Rydberg blockade on a 10-site patch of the kagome lattice, at detuning Δ = 0

10 atoms sit on a triangular grid of spacing 1 (dots are empty):
   .   1   .
 .   2   .
   3   4   5
 6   .   7
   8   9  10
A radius of 1.3 blockades 13 pairs: 1–2, 2–3, 2–4, 3–4, 3–6, 4–5, 4–7, 5–7, 6–8, 7–9, 7–10, 8–9, 9–10. No such pair may be doubly excited. In units of half the Rabi frequency, H = −Σ σˣᵢ − Δk on the allowed configurations, where k counts excited atoms and Δ = 0. Bound the lowest energy E₀.

Bounds, including those on Hψ/ψ, ⟨k⟩ and the cliques' levels, are rounded outwards (lower ones down, upper ones up). Widths come from the printed bounds.

Keeping the blockade only inside the cliques {1}, {2,3,4}, {5}, {6,8}, {7,9,10} enlarges the space, which can only lower the energy. Each clique is then a superatom whose drive grows as √size, with lowest level −√3 > −1.733, −√2 > −1.415 and −√1 = −1, so E₀ ≥ −2×1.733 − 1.415 − 2×1 = −6.881.

Off-diagonal elements are ≤ 0, so E₀ ≥ min Hψ/ψ for any ψ > 0 (Barta). The N(k) configurations with k excitations leave at most F(k) atoms free to be excited. Take ψ = 0.71ᵏ. Then Hψ/ψ (last column) is lowest for an excited set that leaves the most free:
k | N | such a set | its free atoms | F | −k/0.71 − 0.71F ≥
0 | 1 | {} | {1…10} | 10 | −7.1
1 | 10 | {1} | {3…10} | 8 | −7.09
2 | 32 | {1,3} | {5,7,8,9,10} | 5 | −6.37
3 | 38 | {1,3,5} | {8,9,10} | 3 | −6.36
4 | 15 | {1,3,5,8} | {10} | 1 | −6.35
5 | 1 | {1,3,5,8,10} | {} | 0 | −7.05
So this ψ gives E₀ ≥ −7.10. From above, ψ = 0.65ᵏ weights the rows by N×0.4225ᵏ ≈ 1, 4.23, 5.71, 2.87, 0.478, 0.0135. The unrounded weights give ⟨k⟩ ≥ 1.834, so E₀ ≤ −(2/0.65)⟨k⟩ ≤ −5.64.

Now let ψ be any function of k. Barta gives E₀ ≥ −6.55 if every ratio r(k) = ψ(k+1)/ψ(k) has F(k)r(k) ≤ 6.55 − k/r(k−1). Rounding each down:
  r(0) = 6.55/10 → 0.655
  r(1) = (6.55 − 1/0.655)/8 → 0.627
  r(2) = (6.55 − 2/0.627)/5 → 0.672
  r(3) = (6.55 − 3/0.672)/3 → 0.695
  r(4) = (6.55 − 4/0.695)/1 → 0.794
and finally 6.55 − 5/0.794 ≈ 0.25 ≥ 0. This is a tridiagonal eigenproblem with squared off-diagonals (k+1)F(k) = 10, 16, 15, 12, 5. Rayleigh's upper bound replaces F(k) by its mean (k+1)N(k+1)/N(k), giving 10, 2²×32/10 ≈ 12.8, 3²×38/32 ≈ 10.7, 4²×15/38 ≈ 6.32, 5²×1/15 ≈ 1.67.

Or each excited atom brings its own factor:
atoms | neighbours | factor | true occupation ≈
1 | 1: {2} | 0.88 | 0.38
5 | 5: {4,7} | 0.82 | 0.32
6 | 6: {3,8} | 0.65 | 0.17
8 | 8: {6,9} | 0.76 | 0.25
10 | 10: {7,9} | 0.67 | 0.30
2 | 2: {1,3,4} | 0.47 | 0.09
3 | 3: {2,4,6} | 0.76 | 0.20
9 | 9: {7,8,10} | 0.65 | 0.11
4 | 4: {2,3,5,7} | 0.45 | 0.08
7 | 7: {4,5,9,10} | 0.37 | 0.05
Of the 97 configurations, none is worse than the first of these three:
  none excited, all free: −0.88 − 0.47 − 2×0.76 − 0.45 − 0.82 − 2×0.65 − 0.37 − 0.67 ≥ −6.480
  {1,3,5,8,10} excited, none free: −1/0.88 − 2/0.76 − 1/0.82 − 1/0.67 ≥ −6.480
  {1,3,7,8} excited, none free: −1/0.88 − 2/0.76 − 1/0.37 ≥ −6.471
So E₀ ≥ −6.480, against −7.10 with one factor.

Barta's and Rayleigh's bounds, each optimized separately, with parameters counted after symmetry and widths relative to the 5.8136 that driving provably gains:
  ψ(k), from the two tridiagonal eigenvalues (5 parameters): [−6.5452, −5.6642], 15%
  a factor per excited atom (10 parameters): [−6.4688, −5.7972], 12%
  × a function of k (14 parameters): [−6.1226, −5.8019], 5.5%
  × a factor per free atom (21 parameters): [−5.8660, −5.8130], 0.91%
  × pair factors at distance 2 in the blockade graph (30 parameters): [−5.8513, −5.8131], 0.66%
  eigenvector (all 97 configurations): [−5.8137, −5.8136]

Eigenvectors also give E₀ ≥ −5.3535 at Δ = −0.25 and −6.3322 at 0.25. By concavity in Δ, the ground state's ⟨k⟩ lies between 4(5.8136 − 5.3535) = 1.8404 and 4(6.3322 − 5.8136) = 2.0744.